Freezing one spin at a time: a lower bound for an acyclic C₁₄H₁₆ dianion in the Hubbard model

The neutral parent is C₁₄H₁₆, with the SMILES C=CC=CC=C(C=CC=C)C(=C)C=C. Its 14 carbons, numbered in that order, have one π orbital each, and the 13 bonds are 1–2–…–10, 11–12, 13–14, 6–11 and 11–13. The Hamiltonian is H = −t Σ hᵢⱼ + U Σ nᵢ↑nᵢ↓, where hᵢⱼ = Σσ (c†ᵢσ cⱼσ + h.c.) hops along a bond. Here t = 1 and U = 3, so energies are in units of t.

We bound E₀, the lowest energy of this finite lattice model with 16 π electrons, from below using only 14×14 matrices.

Bounds are rounded outwards (lower ones down, upper ones up), unless marked “about”. Gaps and percentages come from the printed numbers.

The Hückel levels are ±2.177, ±1.715, ±1.618, ±1.237, ±0.850, ±0.618 and ±0.255, so 16 free electrons close a shell below a gap of 0.363. Minimizing the one-body part and the interaction separately gives about −10.43. From above, the best determinant found, which breaks spin symmetry with |n↑ − n↓| up to 0.79, gives −3.178 and a matrix-product state of bond dimension 200 gives E₀ ≤ −4.795, a correlation energy of 1.617.

Every multiplet has a state with eight electrons of each spin. Write H = H↑ + H↓, where H↑ has the up spins' one-body terms and half of the interaction. The down electrons don't move in H↑ (a Falicov–Kimball model), so its minimum is found by freezing them on eight atoms, raising those by 1.5, and filling the lowest eight levels. H↓ has the same minimum. There are 3,003 patterns, and all were bounded in interval arithmetic in 0.2 s. These are the lowest eight and the highest two. A bond is cut if just one of its ends holds a frozen electron.

frozen on | equivalent patterns | bonds cut | moving electrons there | energy ≥
{2, 4, 6, 7, 9, 11, 13, 14} | 1 | 9 | 3.00 | −2.9297
{2, 4, 5, 7, 9, 11, 13, 14} | 1 | 10 | 3.05 | −2.8770
{2, 4, 6, 7, 8, 9, 11, 13} | 1 | 8 | 2.96 | −2.8769
{2, 5, 6, 7, 9, 11, 13, 14} | 1 | 7 | 2.99 | −2.8769
{2, 4, 7, 8, 9, 11, 13, 14} | 1 | 8 | 3.02 | −2.8741
{2, 4, 5, 6, 7, 9, 11, 14} | 1 | 9 | 3.02 | −2.8627
{2, 4, 6, 7, 8, 9, 11, 14} | 1 | 9 | 3.01 | −2.8593
{2, 3, 4, 7, 9, 11, 13, 14} | 1 | 8 | 3.02 | −2.8546
{1, 2, 7, 8, 9, 10, 11, 12} | 1 | 4 | 3.51 | −2.0024
{1, 2, 3, 4, 9, 10, 11, 12} | 1 | 4 | 3.61 | −1.9798

With {2, 4, 6, 7, 9, 11, 13, 14} frozen, the filled levels are −1.297, −1.072, −0.874, −0.580, −0.259, −0.106, 0.350 and 0.908, and the next is 1.752. Before rounding, the filled levels add up to the table's first energy, so E₀ ≥ 2×(−2.9297) = −5.8594. That closes 81% of the distance from −10.43 to the upper bound and leaves 66% of the correlation energy.

Nothing yet makes the frozen and the moving electrons share one density, as the two spins do at Sᶻ = 0 in any multiplet. Adding Σ wᵢ(nᵢ↑ − nᵢ↓) to H↑ and subtracting it from H↓ leaves H unchanged, and keeps the halves mirror images. A moving electron now pays wᵢ and a frozen one −wᵢ. The table gives densities per spin and atom for the pattern above, each rounded on its own, and tuned values of w, with w₁ = 0.

atom | frozen | moving | trial state | w
1 | 0 | 0.85 | 0.60 | 0
2 | 1 | 0.26 | 0.57 | −0.1
3 | 0 | 0.80 | 0.63 | −0.04
4 | 1 | 0.28 | 0.58 | −0.07
5 | 0 | 0.81 | 0.61 | −0.05
6 | 1 | 0.52 | 0.59 | −0.08
7 | 1 | 0.38 | 0.57 | −0.06
8 | 0 | 0.80 | 0.60 | −0.05
9 | 1 | 0.27 | 0.55 | −0.1
10 | 0 | 0.86 | 0.56 | 0
11 | 1 | 0.37 | 0.55 | −0.1
12 | 0 | 0.88 | 0.56 | 0.02
13 | 1 | 0.51 | 0.51 | −0.09
14 | 1 | 0.41 | 0.52 | −0.03

lowest patterns now | bonds cut | filled levels' sum ≥ | Σw over the pattern | energy ≥
{1, 2, 4, 6, 9, 12, 13, 14} | 10 | −3.0931 | −0.45 | −2.6431
{1, 3, 4, 6, 8, 12, 13, 14} | 10 | −2.9828 | −0.34 | −2.6428
{1, 3, 4, 6, 8, 11, 12, 13} | 8 | −3.0513 | −0.41 | −2.6413
{1, 2, 4, 6, 9, 11, 12, 13} | 8 | −3.1611 | −0.52 | −2.6411
{1, 3, 4, 6, 8, 11, 12, 14} | 9 | −2.9909 | −0.35 | −2.6409
{1, 2, 3, 4, 6, 8, 10, 13} | 9 | −3.0703 | −0.43 | −2.6403

So E₀ ≥ 2×(−2.6431) = −5.2862, and the gap shrinks by 54%, to 30% of the correlation energy. For other U and electron numbers N the same steps give:

U | N | a lowest pattern at w = 0 | bonds cut | E₀ ≥ | with tuned w | E₀ ≤ (determinant)
−4 | 16 | {1, 3, 5, 6, 8, 10, 12, 13} | 12 | −40.442 | −40.155 | −37.735
0.5 | 16 | {2, 4, 6, 7, 9, 11, 13, 14} | 9 | −14.399 | −14.223 | −14.123
2 | 16 | {2, 4, 6, 7, 9, 11, 13, 14} | 9 | −9.003 | −8.518 | −7.261
4 | 16 | {2, 4, 6, 7, 9, 11, 13, 14} | 9 | −2.973 | −2.353 | 0.309
8 | 16 | {2, 3, 4, 5, 6, 7, 9, 11} | 6 | 6.923 | 7.599 | 10.815
16 | 16 | {2, 3, 4, 5, 6, 7, 9, 11} | 6 | 24.028 | 24.710 | 27.755
3 | 14 | {2, 4, 6, 8, 10, 12, 13} | 13 | −10.105 | −10.105 | −7.688
3 | 18 | {2, 3, 4, 5, 6, 8, 9, 11, 13} | 6 | −0.723 | −0.027 | 1.881